Positive kernels for the spin-½ chain with Heisenberg couplings (1/r)(1/2)^(r − 1) and short-range Ising bonds

Each site n ∈ ℤ has a spin Sₙ of length ½ (ħ = 1), and

H = Σₙ Σᵣ J(r) Sₙ·Sₙ₊ᵣ + Σₙ [0.5 SᶻₙSᶻₙ₊₁],

with J(r) = (1/r)(1/2)^(r − 1) for every r ≥ 1. Bound the ground-state energy per site, e, with no cut-off on the range.

Bounds are rounded outwards (lower ones down, upper ones up), and each term of a lower bound, such as the self-energy, is rounded down. Gaps and percentages come from the printed numbers.

For a block of ℓ adjacent spins with total spin T, let Q(ℓ) = T² ≥ 0. Summed over positions, it holds each pair at distance r < ℓ with weight 2(ℓ − r), and each Sₙ² with weight ℓ. Since J = 1, 1/4, 1/12, 1/32, 1/80, 1/192, … is convex, the numbers a(ℓ) = [J(ℓ − 1) − 2J(ℓ) + J(ℓ + 1)]/2 are positive: a(4) = 1/60, a(5) = 11/1920, a(6) ≈ 0.00216, a(7) ≈ 0.000860, …. Per site, the sum of a(ℓ)Q(ℓ) over ℓ ≥ 4 is ½G(0) Sₙ² + Σᵣ G(r) Sₙ·Sₙ₊ᵣ, where G equals J for r ≥ 3 and continues inwards along a straight line, G(2) = 13/96, G(1) = 3/16 and G(0) = 23/96. G is called a positive kernel because this operator is nonnegative. Odd blocks have half-integer spin and Q ≥ 3/4, so it is even at least (3/4)[a(5) + a(7) + …] ≥ 0.0050.

Taking that operator out of H leaves J − G = 13/16 at r = 1 and 11/96 at r = 2, the short-range terms, and the self-energy −(23/192) Sₙ² = −23/256. Apart from that constant, this is the sum of the translates of

K = (13/32) (S₁·S₂ + S₂·S₃) + (11/96) S₁·S₃ + (1/4) (Sᶻ₁Sᶻ₂ + Sᶻ₂Sᶻ₃),

and so at least K's lowest level per site. The sectors of K begin at −0.46623 for total Sᶻ = ±½ (3 states) and 137/384 ≈ 0.357 for ±3/2 (1). So e ≥ −0.4663 − 0.0899 + 0.005 = −0.5512.

A matrix-product state of bond dimension 24, with blocks of over 49 spins bounded piecewise by Cauchy–Schwarz, gives e ≤ −0.487. It has ⟨Q(4)⟩ = 0.79, ⟨Q(5)⟩ = 0.94, ⟨Q(6)⟩ = 0.90, ⟨Q(7)⟩ = 1.02 and ⟨Q(12)⟩ = 1.15. Its Σ a(ℓ)[⟨Q(ℓ)⟩ − min Q(ℓ)] over 4 ≤ ℓ ≤ 49 is 0.017, which is 26% of the gap from −0.487 down to −0.5512.

Using only blocks with ℓ ≥ 6 gives G(0), …, G(4) ≈ 0.0490, 0.0417, 0.0344, 0.0271, 0.01979, so J − G ≈ 0.9583, 0.2156, 0.0562, 0.0115. Sharing each remaining term unevenly among its copies on five spins gives

K = 0.15 S₁·S₂ + 0.32915 S₂·S₃ + 0.32915 S₃·S₄ + 0.15 S₄·S₅ + 0.05 S₁·S₃ + 0.1156 S₂·S₄ + 0.05 S₃·S₅ + 0.0281 S₁·S₄ + 0.0281 S₂·S₅ + 0.0115 S₁·S₅ + 0.05 Sᶻ₁Sᶻ₂ + 0.2 Sᶻ₂Sᶻ₃ + 0.2 Sᶻ₃Sᶻ₄ + 0.05 Sᶻ₄Sᶻ₅.

The sectors of K begin at −0.4973 for total Sᶻ = ±½, −0.298 for ±3/2 and 0.4354 for ±5/2. So e ≥ −0.4973 − 0.0184 (self-energy) + 0.0007 (odd blocks) − 0.0002 (rounding of the couplings) = −0.5152.

Below, couplings that fit in a cluster are bounded by minimizing over density matrices with equal left and right marginals. The longer ones are each set to their least value, −0.75 J(r), or absorbed in a kernel that equals J at those distances. It is the straight line, or an optimized one that may hold any squares of weighted sums of 25 adjacent spins and reweight the odd blocks. A gap is the distance to −0.487 as a fraction of |e| ≈ 0.487.

spins | ΣJ beyond the cluster | bond by bond | gap | straight line | gap | optimized | gap | its time
3 | 0.14 | −0.628 | 29% | −0.551 | 13% | −0.550 | 13% | 0.1 s
4 | 0.053 | −0.607 | 25% | −0.551 | 13% | −0.550 | 13% | 0.2 s
5 | 0.022 | −0.528 | 8.4% | −0.515 | 5.7% | −0.514 | 5.5% | 0.1 s
6 | 0.0092 | −0.524 | 7.6% | −0.515 | 5.7% | −0.514 | 5.5% | 0.3 s
7 | 0.0040 | −0.505 | 3.7% | −0.502 | 3.1% | −0.502 | 3.1% | 0.4 s
8 | 0.0018 | −0.504 | 3.5% | −0.502 | 3.1% | −0.502 | 3.1% | 3 s

Altogether −0.502 ≤ e ≤ −0.487. The lower bound comes from the table's optimized entry for eight spins, by a separate certificate that is not printed. On eight spins the optimized kernel leaves a gap of 0.015, 1.1 times smaller than the 0.017 from bounding far bonds one by one. The kernels there, and the uncertified means of Sₙ·Sₙ₊ᵣ, are:

r | J | straight-line G | optimized G | mean with the optimized G | in the trial state
0 | – | 0.00532 | 0.00626 | – | –
1 | 1.0 | 0.00477 | 0.00549 | −0.452 | −0.438
2 | 0.25 | 0.00423 | 0.00502 | 0.190 | 0.176
3 | 0.083 | 0.00369 | 0.00431 | −0.178 | −0.142
4 | 0.031 | 0.00315 | 0.00368 | 0.142 | 0.103
5 | 0.013 | 0.00260 | 0.00303 | −0.178 | −0.093
6 | 0.0052 | 0.00206 | 0.00232 | 0.190 | 0.077
7 | 0.0022 | 0.00152 | 0.00173 | −0.452 | −0.073